Choosing moments to bound the energy of the 2-vinylallyl cation in the Pariser–Parr–Pople model

The neutral parent is C₅H₇, with the SMILES [CH2]C(=C)C=C. Its five carbons, numbered in that order, have one π orbital each, and the four bonds are 1–2–3, 4–5 and 2–4. The Hamiltonian is H = −t Σ hᵢⱼ + U Σ nᵢ↑nᵢ↓ + Σ Vᵢⱼ(nᵢ − 1)(nⱼ − 1), where hᵢⱼ = Σσ (c†ᵢσ cⱼσ + h.c.) hops along a bond. Here t = 2.4 eV and U = 11.26 eV. The geometry is idealized as flat, with bonds of 1.4 Å and 120° angles; 1–2–4–5 is trans. The last sum has each pair of atoms once. At r Å apart, Vᵢⱼ is Ohno's form U/√(1 + (Ur/14.4)²) rounded to 0.01 eV, which at the shortest distances gives 7.59 eV at 1.40 Å, 5.25 eV at 2.425 Å and 4.68 eV at 2.80 Å.

E₀ is the lowest energy of this finite lattice model with four π electrons. Which of 11 families of constraints raise a lower bound on it most cheaply?

Bounds are rounded outwards (lower ones down, upper ones up). Unless stated otherwise, gaps and percentages come from the printed numbers.

The Hückel levels are ±4.435, ±1.837 and 0 eV, so four free electrons close a shell below a gap of 1.837 eV, at a total of −12.54 eV. With the interaction, the best determinant found, which breaks spin symmetry with |n↑ − n↓| up to 0.34, gives E₀ ≤ −9.6065 eV, and a numerical eigenvector of spin 0 over 100 determinants gives E₀ ≤ −10.2691 eV. Their difference, 0.6626 eV, serves as the correlation energy.

A ground state makes the matrix ⟨A†B⟩ positive semidefinite for A, B in any list of operators, and has ⟨A†(Σnᵢ − 4)⟩ = 0, so the least ⟨H⟩ under these conditions is a lower bound. The first list has 1, cᵢσ, nᵢ, nᵢ↑nᵢ↓, cᵢ↑cᵢ↓, the spins Sᵢ and their adjoints. Averaging over spin rotations leaves 80 unknown moments, and the bound is −12.7173 eV. No state has the optimal moments found. They make atom 2 empty, single and double with probabilities p₀ = 0.033, p₁ = 0.967 and p₂ = 0.000, for which Cauchy–Schwarz limits √(⟨h₁₂⟩² + ⟨h₂₃⟩² + ⟨h₂₄⟩²) to √(8p₁)(√p₀ + √p₂) = 0.51, yet they have √(1.276² + 1.270² + 0.826²) = 1.98.

At atom 2 the equations of motion are
  [c₂↑, H] = −2.4c₁↑ − 2.4c₃↑ − 2.4c₄↑ + 11.26n₂↓c₂↑ + φc₂↑,
  [n₂↓c₂↑, H] = 11.26n₂↓c₂↑ + φn₂↓c₂↑ − 2.4(n₂↓c₁↑ − S⁻₂c₁↓ + c†₁↓c₂↑c₂↓) − 2.4(n₂↓c₃↑ − S⁻₂c₃↓ + c†₃↓c₂↑c₂↓) − 2.4(n₂↓c₄↑ − S⁻₂c₄↓ + c†₄↓c₂↑c₂↓),
where φ = 7.59(n₁ − 1) + 7.59(n₃ − 1) + 7.59(n₄ − 1) + 5.25(n₅ − 1) is the potential of the other atoms.
They suggest some of these 11 candidates, each taken together with adjoints, spin-rotated images and i ↔ j:
- Hubbard operators: nᵢ↓cᵢ↑ on the 5 atoms
- bond hops: c†ᵢσ cⱼσ′ on the 4 bonds
- bond pairs: cᵢσ cⱼσ′ on the 4 bonds
- spin-dressed electrons: Sᶻᵢcⱼ↑ + S⁻ᵢcⱼ↓ on the 4 bonds
- charge-dressed electrons: nᵢcⱼ↑ on the 4 bonds
- electron triples: cᵢ↑cᵢ↓cⱼ↑ on the 4 bonds
- spin-dressed Hubbard operators: Sᶻᵢ(nⱼ↓ − ½)cⱼ↑ + S⁻ᵢ(nⱼ↑ − ½)cⱼ↓ on the 4 bonds
- distant spin dressings: Sᶻᵢcₖ↑ + S⁻ᵢcₖ↓ on the 4 pairs i, k two bonds apart
- distant pair dressings: c†ₖ↓cᵢ↑cᵢ↓ on the 4 pairs i, k two bonds apart
- three-site operators: the spin-½ parts of c†cc, one factor per atom, on the 4 connected triples
- four-site density matrices: ρ ⪰ 0 on the 3 connected sets of four

Each round tries every candidate left. The table gives the share of the remaining gap that it closes, and in brackets the moments that it adds. Of those that close at least 2% and a third of the round's largest share, the best per added moment is kept. A row ends when its family is kept. We stop after six rounds. Figures for sets whose bounds aren't printed use unrounded values.

candidate | round 1 | round 2 | round 3 | round 4 | round 5 | round 6
Hubbard operators | 49% (30)
bond hops | 74% (64) | 67% (56)
bond pairs | 39% (32) | 20% (24) | 31% (16) | 36% (16)
spin-dressed electrons | 0% (56) | 26% (68) | 37% (56) | 70% (76) | 60% (76)
charge-dressed electrons | 34% (56) | 67% (68) | 38% (56)
electron triples | 0% (44) | 23% (36) | 31% (32) | 27% (28) | 20% (20) | 3% (20)
spin-dressed Hubbard operators | 0% (72) | 9% (68) | 5% (68) | 37% (100) | 25% (100) | 21% (92)
distant spin dressings | 0% (57) | 16% (63) | 16% (51) | 38% (88) | 34% (88) | 36% (92)
distant pair dressings | 12% (50) | 5% (66) | 1% (66) | 11% (103) | 16% (91) | 18% (108)
three-site operators | 0.3% (192) | 6% (252) | 35% (208) | 66% (280) | 65% (268) | 85% (258)
four-site density matrices | >99.9% (2454) | >99.9% (2424) | >99.9% (2368) | >99.9% (2312) | >99.9% (2296) | >99.9% (2220)

round | added | moments | largest block | seconds for the kept set | E₀ ≥ | gap/correlation energy
1 | Hubbard operators | 110 | 10 | 0.06 | −11.5119 | 188%
2 | bond hops | 166 | 18 | 0.09 | −10.6737 | 61%
3 | charge-dressed electrons | 222 | 18 | 0.2 | −10.5184 | 38%
4 | bond pairs | 238 | 18 | 0.1 | −10.4290 | 24%
5 | spin-dressed electrons | 314 | 26 | 0.3 | −10.3338 | 9.8%
6 | distant spin dressings | 406 | 34 | 0.4 | −10.3107 | 6.3%

The spin-dressed electrons work together with the Hubbard operators: they raise the bound by under 0.001 eV in round 1, but by 0.323 eV in round 2. Once the bond hops are in, the gain from charge-dressed electrons falls from 0.836 eV to 0.1553 eV. Leaving one family out of the final set multiplies its gap by 4.2 (Hubbard operators), 1.80 (bond hops), 2.9 (charge-dressed electrons), 1.14 (bond pairs), 2.5 (spin-dressed electrons) and 1.56 (distant spin dressings).

Here are some uncertified moments of the optima found, beside the trial state's. Some spin correlations are left out.

moment | round 1 | round 2 | round 6 | trial state
⟨n₁⟩ | 0.650 | 0.579 | 0.538 | 0.536
⟨n₂⟩ | 0.981 | 0.985 | 0.983 | 0.983
⟨n₃⟩ | 0.698 | 0.709 | 0.586 | 0.574
⟨n₄⟩ | 0.921 | 0.969 | 1.068 | 1.073
⟨n₅⟩ | 0.750 | 0.758 | 0.826 | 0.834
⟨n₁↑n₁↓⟩ | 0.018 | 0.020 | 0.020 | 0.020
⟨n₂↑n₂↓⟩ | 0.234 | 0.225 | 0.222 | 0.223
⟨n₃↑n₃↓⟩ | 0.025 | 0.027 | 0.025 | 0.025
⟨n₄↑n₄↓⟩ | 0.135 | 0.160 | 0.222 | 0.226
⟨n₅↑n₅↓⟩ | 0.047 | 0.060 | 0.091 | 0.097
⟨h₁₂⟩ | 1.230 | 1.262 | 1.245 | 1.249
⟨h₂₃⟩ | 1.256 | 1.233 | 1.253 | 1.260
⟨h₂₄⟩ | 0.862 | 0.796 | 0.746 | 0.722
⟨h₄₅⟩ | 1.547 | 1.552 | 1.704 | 1.730
⟨S₁·S₂⟩ | – | – | −0.167 | −0.168
⟨S₂·S₃⟩ | – | – | −0.176 | −0.177
⟨S₂·S₄⟩ | – | – | −0.070 | −0.064
⟨S₄·S₅⟩ | – | – | −0.413 | −0.419

With the multipliers checked in interval arithmetic, the families kept give −10.3107 ≤ E₀ ≤ −10.2691 eV. For the plain Hubbard model on the same graph, in units of t, here is the bracket with the first list and Hubbard operators, and the share of it that one more family closes. Families that would need 1800 moments or more in the original model are left out.

model | Hubbard, U = 1t | Hubbard, U = 2t | Hubbard, U = 4t
E₀ ≤ | −4.462 | −3.900 | −3.208
E₀ ≥ | −4.513 | −4.091 | −3.686
bond hops | 29% | 41% | 37%
bond pairs | 0% | 8% | 5%
spin-dressed electrons | 77% | 79% | 82%
charge-dressed electrons | 67% | 63% | 57%
electron triples | 0% | 0% | 0.1%
spin-dressed Hubbard operators | 32% | 39% | 45%
distant spin dressings | 52% | 46% | 36%
distant pair dressings | 9% | 7% | 8%
three-site operators | 29% | 17% | 11%